Entropy of a three-state model with exclusions up to second neighbours on the square lattice

Each site of the infinite square lattice is in one of the states a, b, c. Nearest neighbours may not form the pairs bb, bc or cc, and diagonal neighbours may not form the pairs ac, bb or cc, in either order. All allowed configurations have weight 1. Bound κ = lim Z^(1/N), where Z sums these weights on a rectangle of N sites with free boundaries. The entropy per site is ln κ.

Bounds are rounded outwards (lower ones down, upper ones up), and the gaps between them come from the printed numbers.

Let λₙ and μₙ be the growth factors of Z per row on an open strip and on a cylinder, with rows of n sites. Building Z column by column instead uses a matrix S that is symmetric, because the weights are mirror symmetric. Rayleigh's principle for S, with half of a strip as trial vector, gives κ^(n−m) ≥ λₙ/λₘ for odd m < n, and tr Sⁿ gives κⁿ ≤ μₙ for even n (Calkin–Wilf).

Each growth factor is the top eigenvalue of a transfer matrix T. Rows equivalent under spatial symmetry form one class, as do those joined by a slash, which continue alike. Entry (i, j) sums the weights of all rows of class j that can follow one of class i. Rows that are forbidden, or that nothing can follow, are left out.

Strip of 1, on a, b, c: T = [1 1 1; 1 0 0; 1 0 0], so λ₁ = 2.
Strip of 2, on aa, ab, ac: T = [1 2 0; 1 0 1; 0 1 0] has the characteristic factor x³ − x² − 3x + 1, so λ₂ ≈ 2.1701. Closing it changes nothing, so μ₂ = λ₂.
Strip of 3, on aaa, aab, aac/cac, aba, aca, bab: T = [1 2 0 1 0 1; 1 1 0 0 0 0; 0 0 0 1 0 0; 1 0 3 0 0 0; 0 0 0 0 0 1; 1 0 0 0 1 0] maps (23, 12, 4, 12, 3, 9) to (68, 35, 12, 35, 9, 26), so 26/9 ≤ λ₃ ≤ 9/3. Numerically, λ₃ ≈ 2.9383.
Cylinder of 3, on aaa, aab: T = [1 3; 1 0], so μ₃ = (1 + √13)/2 ≈ 2.3028.
Strip of 4, on aaaa, aaab, aaac, aaba, aaca/acac, abab, baab, baac: T = [1 2 0 2 0 2 1 0; 1 1 0 1 0 0 0 0; 0 0 0 1 0 1 0 0; 1 1 1 0 0 0 0 1; 0 0 0 0 0 1 0 0; 1 0 1 0 2 0 0 0; 1 0 0 0 0 0 0 0; 0 0 0 1 0 0 0 0] maps (35, 18, 7, 16, 3, 12, 9, 4) to (136, 69, 28, 64, 12, 48, 35, 16), so 69/18 ≤ λ₄ ≤ 16/4. Numerically, λ₄ ≈ 3.9133.
Cylinder of 4, on aaaa, aaab, aaac/acac, abab: T = [1 4 0 2; 1 1 0 0; 0 0 0 1; 1 0 3 0] has the characteristic factor x⁴ − 2x³ − 8x² + 8x + 9, so μ₄ ≈ 3.4294.
Cylinder of 6, on aaaaaa, aaaaab, aaaaac, aaabab, aaacac/acacac, aabaab, aabaac, ababab: T = [1 6 0 6 0 3 0 2; 1 3 0 1 0 0 0 0; 0 0 0 1 0 0 0 1; 1 1 1 0 0 0 1 0; 0 0 0 0 0 0 0 1; 1 0 0 0 0 0 0 0; 0 0 0 1 0 0 0 0; 1 0 3 0 4 0 0 0] maps (258, 108, 21, 66, 10, 43, 11, 60) to (1551, 648, 126, 398, 60, 258, 66, 361), so 648/108 ≤ μ₆ ≤ 398/66. Numerically, μ₆ ≈ 6.0094.

Each eigenvalue lies between a Rayleigh quotient and the largest ratio (Tv)ᵢ/vᵢ of a positive vector (Collatz–Wielandt), and what follows uses those enclosures unrounded, or the exact values. The table takes the best m, and gives the least gap so far in ln κ over the entropy, Δ ≈ 0.297 per site.
n | m | κ ≥ | κ ≤ | gap/Δ | time
2 | 1 | 1.0850 | 1.4732 | 103% | <0.01 s
3 | 1 | 1.2120 | – | 66% | <0.01 s
4 | 3 | 1.3318 | 1.3609 | 7.3% | <0.01 s
5 | 3 | 1.3391 | – | 5.4% | <0.01 s
6 | 5 | 1.3438 | 1.3484 | 1.2% | <0.01 s
7 | 5 | 1.3450 | – | 0.85% | <0.01 s
8 | 7 | 1.3454 | 1.3465 | 0.28% | 0.03 s
9 | 7 | 1.34577 | – | 0.18% | 0.03 s
10 | 7 | 1.34577 | 1.34605 | 0.070% | 0.6 s
11 | 9 | 1.345887 | – | 0.041% | 0.6 s
12 | 9 | 1.345882 | 1.345958 | 0.018% | 7 s

Parity matters here: λ₃/λ₂ = 1.3540 exceeds κ and μ₃^(1/3) = 1.321 is below κ. The trial vector may also weight the states a, b, c along each side of the strip: (2, 1, 0) lifts √(λ₃/λ₁) from 1.2120 to 1.3429, and (6, 3, 1) lifts √(λ₅/λ₃) from 1.33919 to 1.34578.

Altogether 1.345887 ≤ κ ≤ 1.345958, so 0.297053 ≤ ln κ ≤ 0.297107. With activities exp(∓0.02) for state a, μ₁₂ gives κ ≤ 1.323115 and κ ≤ 1.369224. By convexity, with κ ≥ 1.345887, its share ρ of the sites obeys 0.8532 ≤ ρ ≤ 0.8596.